Temple's bound for LiHe₄H₄¹⁴⁺ as a centred tetrahedron with a larger concentric tetrahedron

Nucleus 1 (charge 3) is at the origin; nuclei 2–5 (charge 2) are 0.64 from the origin along (1,1,1), (1,−1,−1), (−1,1,−1) and (−1,−1,1); nuclei 6–9 (charge 1) are 1.28 from the origin along (1,1,1), (1,−1,−1), (−1,1,−1) and (−1,−1,1). They are held fixed. An electron in ℝ³, at distances r₁, …, r₉ from them, has H = −½Δ − 3/r₁ − 2/r₂ − 2/r₃ − 2/r₄ − 2/r₅ − 1/r₆ − 1/r₇ − 1/r₈ − 1/r₉ in atomic units. We enclose its ground energy E from a trial function's mean ⟨H⟩ and variance σ².

Bounds are rounded outwards (lower ones down, upper ones up), and gaps come from the printed numbers. Each basis's ⟨H⟩ and Eckart's numerator are rounded up, and ρ and Eckart's denominator down.

The point group Td makes the sites within {2–5} and {6–9} equivalent. The distances, which the sums use unrounded, are
site | to 1 | to 2–5 | to 6–9 | others' charge/distance, summed | ⟨H⟩ in its 1s orbital
1 | – | 0.64 (×4) | 1.28 (×4) | 15.6 | −19.3
2 | 0.64 | 1.05 (×3) | 0.64, 1.61 (×3) | 13.9 | −14.5
6 | 1.28 | 0.64, 1.61 (×3) | 2.09 (×3) | 10.6 | −8.84

The ground state has no node, so the group leaves it unchanged, and all trial functions below are invariant too. If ρ is at most the next level of that symmetry, then ⟨(H−E)(H−ρ)⟩ ≥ 0, so E ≥ ⟨H⟩ − σ²/(ρ − ⟨H⟩) once ⟨H⟩ < ρ. Birman–Schwinger with N Sturmian shells on each of the 9 sites and a bounded tail certifies these floors under the first three such levels:
N | lowest | second | third | time
2 | −25.6 | −20.4 | −16.5 | 20 ms
4 | −20.5 | −12.9 | −8.84 | 10 ms
6 | −20.0 | −11.9 | −7.43 | 20 ms
8 | −19.9 | −11.7 | −7.12 | 30 ms
12 | −19.9 | −11.6 | −7.04 | 0.1 s
20 | −19.81 | −11.52 | −7.025 | 2.6 s
So take ρ = −11.6.

As a first trial function u, add up
6e^(−1.2r₁²) + 10e^(−6r₁²) + 6e^(−40r₁²);
−e^(−1.2rᵢ²) + e^(−6rᵢ²) + e^(−40rᵢ²) for i = 2–5.
With T = −½Δ and V = T − H, normalized u has ⟨T⟩ = 5.19, ⟨V⟩ = 24.87, ‖Tu‖² = 88.1, 2⟨Tu,Vu⟩ = 388.8 and ⟨V²⟩ = 709.1. So ⟨H⟩ is in [−19.69, −19.68] and σ² = ‖Hu‖² − ⟨H⟩² ≈ 88.1 − 388.8 + 709.1 − 387.5, from unrounded integrals, is at most 21.0, which gives E ≥ −19.69 − 21.0/8.08 ≥ −22.3.

Now give each site Gaussians with exponents 0.3×2.5ʲ, j = 0–31 for s, 1–10 for p, 1–6 for d and 2–4 for f, and keep their combinations of that symmetry; the interval integrals take 14 s. Temple uses the Ritz vector, and Lehmann's bound is Temple's maximized over the basis, which grows in j or in angular momentum, whichever gives the smaller σ². The split is the percentage of σ² within 0.03 of a site, from 0.03 to 0.3, and beyond 0.3 (uncertified).
basis | size | ⟨H⟩ | σ² ≤ | split | Temple | Lehmann | its gap/(−E)
s, j≤3 | 12 | −19.43 | 32.6 | 36/55/9 | −23.6 | −21.5 | 10%
s, j≤6 | 21 | −19.783 | 17.9 | 83/16/1 | −21.98 | −20.60 | 4.1%
s, j≤10 | 33 | −19.793 | 3.73 | 89/8/3 | −20.25 | −20.02 | 1.1%
s, j≤15 | 48 | −19.7936 | 0.741 | 48/35/17 | −19.885 | −19.855 | 0.31%
sp, j≤15 | 68 | −19.7994 | 0.398 | 88/7/5 | −19.848 | −19.839 | 0.20%
sp, j≤20 | 83 | −19.79942 | 0.0859 | 42/35/23 | −19.8099 | −19.8087 | 0.047%
spd, j≤20 | 95 | −19.79998 | 0.0421 | 84/9/7 | −19.8052 | −19.8048 | 0.024%
spd, j≤25 | 110 | −19.79998 | 0.0116 | 41/34/25 | −19.8014 | −19.8011 | 0.0057%
spdf, j≤25 | 125 | −19.800027 | 0.00454 | 82/10/8 | −19.80059 | −19.80053 | 0.0025%
spdf, j≤31 | 143 | −19.8000275 | 0.00122 | 34/37/29 | −19.800177 | −19.800127 | 0.00050%
In the last row Temple's bound is 0.00122/8.20 ≈ 0.00015 under ⟨H⟩, and beats the Sturmian floor −19.81.

Raising the top exponent from 2861 to 279397 divides σ² by 5.0 and lifts Temple's bound by 0.37, while the unrounded ⟨H⟩ moves by 5×10⁻⁵. A missing cusp costs variance in proportion to (charge × ψ)² at the site. The best ψ has |ψ| = 3.2 at {1}, |ψ| = 0.73 at {2–5} and |ψ| = 0.045 at {6–9}, which, counting every site, predicts shares of 92%, 8% and <1%; within 0.03 of the sites, the row s, j≤10 has 92%, 8% and <1%. In the row s, j≤6, Lehmann's vector cuts Temple's error, measured from −19.8000275, 2.7-fold although only 55% of it is the wanted state; 45% is the last row's second Ritz state, at −11.5.

Leaving out some of the 143 functions moves the two unrounded bounds as follows:
left out | ⟨H⟩ rises by | Lehmann falls by
j>10 | 4.3×10⁻⁵ | 0.20
exponents up to 0.75 | 1.4×10⁻⁶ | 7.6×10⁻⁶
p | 0.0014 | 0.012
d | 7.5×10⁻⁵ | 0.00098
f | 4.5×10⁻⁵ | 0.00053
those on {1} | 0.25 | 0.15
those on {2–5} | 0.044 | 0.14
those on {6–9} | 4.2×10⁻⁵ | 0.00042

The second level's floor from N = 2, −20.4, is under E itself and can't serve as ρ. With ρ = −12.9 from N = 4, Temple's last gap would be 0.00018 in place of 0.00015. Ignoring symmetry, ρ couldn't exceed the first excited level, about −13.81 (uncertified), which would widen the gap at least 1.3-fold. Lehmann's method with two levels under ρ = −7.03 gives E ≥ −19.800091. Its floor for the second level of this symmetry, with the second Ritz value, puts that level in [−11.51064, −11.51047], which is [8.28938, 8.28963] above E. By Eckart's inequality, at most (⟨H⟩ − E)/(ρ − E) ≤ 6.4×10⁻⁵/8.20 ≤ 7.9×10⁻⁶ of the last Ritz vector's squared norm lies outside the true state. Altogether −19.800091 ≤ E ≤ −19.8000275.